Frustration among nine commuting Pauli strings on five qubits

Each site has a spin ½ with Pauli matrices X, Y, Z, and a string is a product of these. Using the relations among its commuting terms, find the lowest eigenvalue E₀ of
  (a) H = −3Z₁Y₄ + 3X₃Z₅ − 2Z₁X₂X₃ − 3Z₁X₂Z₅ − 2X₂X₃Y₄ + 5Y₂Z₃Y₅ + 3Y₁Z₂X₃X₄ − 2Z₁Z₂Z₃X₅ − 2Z₁X₃Y₄Z₅
  (b) H = 2Y₁X₄ + 5Z₃Y₅ − 3X₁Y₂Z₄ − 5Y₁Z₂Y₅ − 4Y₂X₃X₅ − 3Z₂X₄Y₅ − 2Y₁X₂Y₃X₅ − 4Z₁X₂Z₄Y₅ − 2X₁Y₃Z₄Z₅
  (c) H = −2Z₁Z₄ − 3Z₃X₅ − 2Z₁X₂Z₃ + 3Y₁Y₂X₄ + 2X₁Y₂Y₄ + 3Z₁X₂X₅ − 3X₂Z₃Z₄ − 4Y₂Y₃Y₅ + 5X₂Z₄X₅
  (d) H = −5Z₁Z₄ + 4X₃Y₅ − 2Z₁Z₂X₃ − 3Y₁X₂X₄ + 5Z₂X₃Z₄ − 4X₂Y₃Z₅ + 2Z₂Z₄Y₅ + 4X₁Y₂X₃X₄ − 3Y₁Z₃X₄X₅

(a) Give each string the sign that H favours: g₁ = Z₁Y₄, g₂ = −X₃Z₅, g₃ = Z₁X₂X₃, g₄ = Z₁X₂Z₅, g₅ = X₂X₃Y₄, g₆ = −Y₂Z₃Y₅, g₇ = −Y₁Z₂X₃X₄, g₈ = Z₁Z₂Z₃X₅, g₉ = Z₁X₃Y₄Z₅. With the projectors uₖ = (1 − gₖ)/2,
  H = −25 + 6u₁ + 6u₂ + 4u₃ + 6u₄ + 4u₅ + 10u₆ + 6u₇ + 4u₈ + 4u₉.

Where a product is −1, at least one factor is −1. Among the frustrated products are
  g₁g₂g₉ = (−Z₁X₃Y₄Z₅)(Z₁X₃Y₄Z₅) = −1, so u₁ + u₂ + u₉ ≥ 1
  g₂g₃g₄ = (−Z₁X₂Z₅)(Z₁X₂Z₅) = −1, so u₂ + u₃ + u₄ ≥ 1
  g₄g₆g₈ = (−Z₁Z₂Z₃X₅)(Z₁Z₂Z₃X₅) = −1, so u₄ + u₆ + u₈ ≥ 1
With weights 4, 2 and 4 they add up to 4u₁ + 6u₂ + 2u₃ + 6u₄ + 4u₆ + 4u₈ + 4u₉ ≥ 10. No coefficient exceeds H's, so E₀ ≥ −25 + 10 = −15.

The strings g₁, g₂, g₃, g₆ and g₇ are independent, so some state has g₁ = g₂ = g₃ = g₆ = g₇ = 1. In it
  g₄ = −g₂g₃ = −1
  g₅ = g₁g₃ = 1
  g₈ = g₂g₃g₆ = 1
  g₉ = −g₁g₂ = −1
It pays for g₄ and g₉, and has energy −25 + 6 + 4 = −15. The bounds meet, so E₀ = −15.

(b) Let g₁ = −Y₁X₄, g₂ = −Z₃Y₅, g₃ = X₁Y₂Z₄, g₄ = Y₁Z₂Y₅, g₅ = Y₂X₃X₅, g₆ = Z₂X₄Y₅, g₇ = Y₁X₂Y₃X₅, g₈ = Z₁X₂Z₄Y₅, g₉ = X₁Y₃Z₄Z₅. Then
  H = −30 + 4u₁ + 10u₂ + 6u₃ + 10u₄ + 8u₅ + 6u₆ + 4u₇ + 8u₈ + 4u₉.

Among the frustrated products are
  g₁g₄g₆ = (−Z₂X₄Y₅)(Z₂X₄Y₅) = −1, so u₁ + u₄ + u₆ ≥ 1
  g₃g₄g₈ = (−Z₁X₂Z₄Y₅)(Z₁X₂Z₄Y₅) = −1, so u₃ + u₄ + u₈ ≥ 1
  g₇g₈g₉ = (−X₁Y₃Z₄Z₅)(X₁Y₃Z₄Z₅) = −1, so u₇ + u₈ + u₉ ≥ 1
  g₂g₃g₅g₉ = (−X₁Y₂Z₃Z₄Y₅)(Y₂X₃X₅)(X₁Y₃Z₄Z₅) = (−X₁Y₃Z₄Z₅)(X₁Y₃Z₄Z₅) = −1, so u₂ + u₃ + u₅ + u₉ ≥ 1
  g₂g₄g₅g₇ = (−Y₁Z₂Z₃)(Y₂X₃X₅)(Y₁X₂Y₃X₅) = (−Y₁X₂Y₃X₅)(Y₁X₂Y₃X₅) = −1, so u₂ + u₄ + u₅ + u₇ ≥ 1
With weights 4, 5, 3, 1 and 1 they add up to 4u₁ + 2u₂ + 6u₃ + 10u₄ + 2u₅ + 4u₆ + 4u₇ + 8u₈ + 4u₉ ≥ 14, so E₀ ≥ −30 + 14 = −16.

The strings g₁, g₂, g₃, g₄ and g₅ are independent, so some state has g₁ = g₂ = g₃ = g₅ = 1, g₄ = −1. In it
  g₆ = −g₁g₄ = 1
  g₇ = −g₂g₄g₅ = 1
  g₈ = −g₃g₄ = 1
  g₉ = −g₂g₃g₅ = −1
It pays for g₄ and g₉, and has energy −30 + 10 + 4 = −16. The bounds meet, so E₀ = −16.

(c) Let g₁ = Z₁Z₄, g₂ = Z₃X₅, g₃ = Z₁X₂Z₃, g₄ = −Y₁Y₂X₄, g₅ = −X₁Y₂Y₄, g₆ = −Z₁X₂X₅, g₇ = X₂Z₃Z₄, g₈ = Y₂Y₃Y₅, g₉ = −X₂Z₄X₅. Then
  H = −27 + 4u₁ + 6u₂ + 4u₃ + 6u₄ + 4u₅ + 6u₆ + 6u₇ + 8u₈ + 10u₉.

Among the frustrated products are
  g₂g₃g₆ = (Z₁X₂X₅)(−Z₁X₂X₅) = −1, so u₂ + u₃ + u₆ ≥ 1
  g₂g₇g₉ = (X₂Z₄X₅)(−X₂Z₄X₅) = −1, so u₂ + u₇ + u₉ ≥ 1
With weights 4 and 2 they add up to 6u₂ + 4u₃ + 4u₆ + 2u₇ + 2u₉ ≥ 6, so E₀ ≥ −27 + 6 = −21.

The strings g₁, g₂, g₃, g₄ and g₈ are independent, so some state has g₁ = g₃ = g₄ = g₈ = 1, g₂ = −1. In it
  g₅ = g₁g₄ = 1
  g₆ = −g₂g₃ = 1
  g₇ = g₁g₃ = 1
  g₉ = −g₁g₂g₃ = 1
It pays for g₂, and has energy −27 + 6 = −21. The bounds meet, so E₀ = −21.

(d) Let g₁ = Z₁Z₄, g₂ = −X₃Y₅, g₃ = Z₁Z₂X₃, g₄ = Y₁X₂X₄, g₅ = −Z₂X₃Z₄, g₆ = X₂Y₃Z₅, g₇ = −Z₂Z₄Y₅, g₈ = −X₁Y₂X₃X₄, g₉ = Y₁Z₃X₄X₅. Then
  H = −32 + 10u₁ + 8u₂ + 4u₃ + 6u₄ + 10u₅ + 8u₆ + 4u₇ + 8u₈ + 6u₉.

Among the frustrated products are
  g₂g₅g₇ = (Z₂Z₄Y₅)(−Z₂Z₄Y₅) = −1, so u₂ + u₅ + u₇ ≥ 1
  g₃g₄g₈ = (X₁Y₂X₃X₄)(−X₁Y₂X₃X₄) = −1, so u₃ + u₄ + u₈ ≥ 1
With weights 4 and 4 they add up to 4u₂ + 4u₃ + 4u₄ + 4u₅ + 4u₇ + 4u₈ ≥ 8, so E₀ ≥ −32 + 8 = −24.

The strings g₁, g₂, g₃, g₄ and g₆ are independent, so some state has g₁ = g₂ = g₄ = g₆ = 1, g₃ = −1. In it
  g₅ = −g₁g₃ = 1
  g₇ = g₁g₂g₃ = −1
  g₈ = −g₃g₄ = 1
  g₉ = g₂g₄g₆ = 1
It pays for g₃ and g₇, and has energy −32 + 4 + 4 = −24. The bounds meet, so E₀ = −24.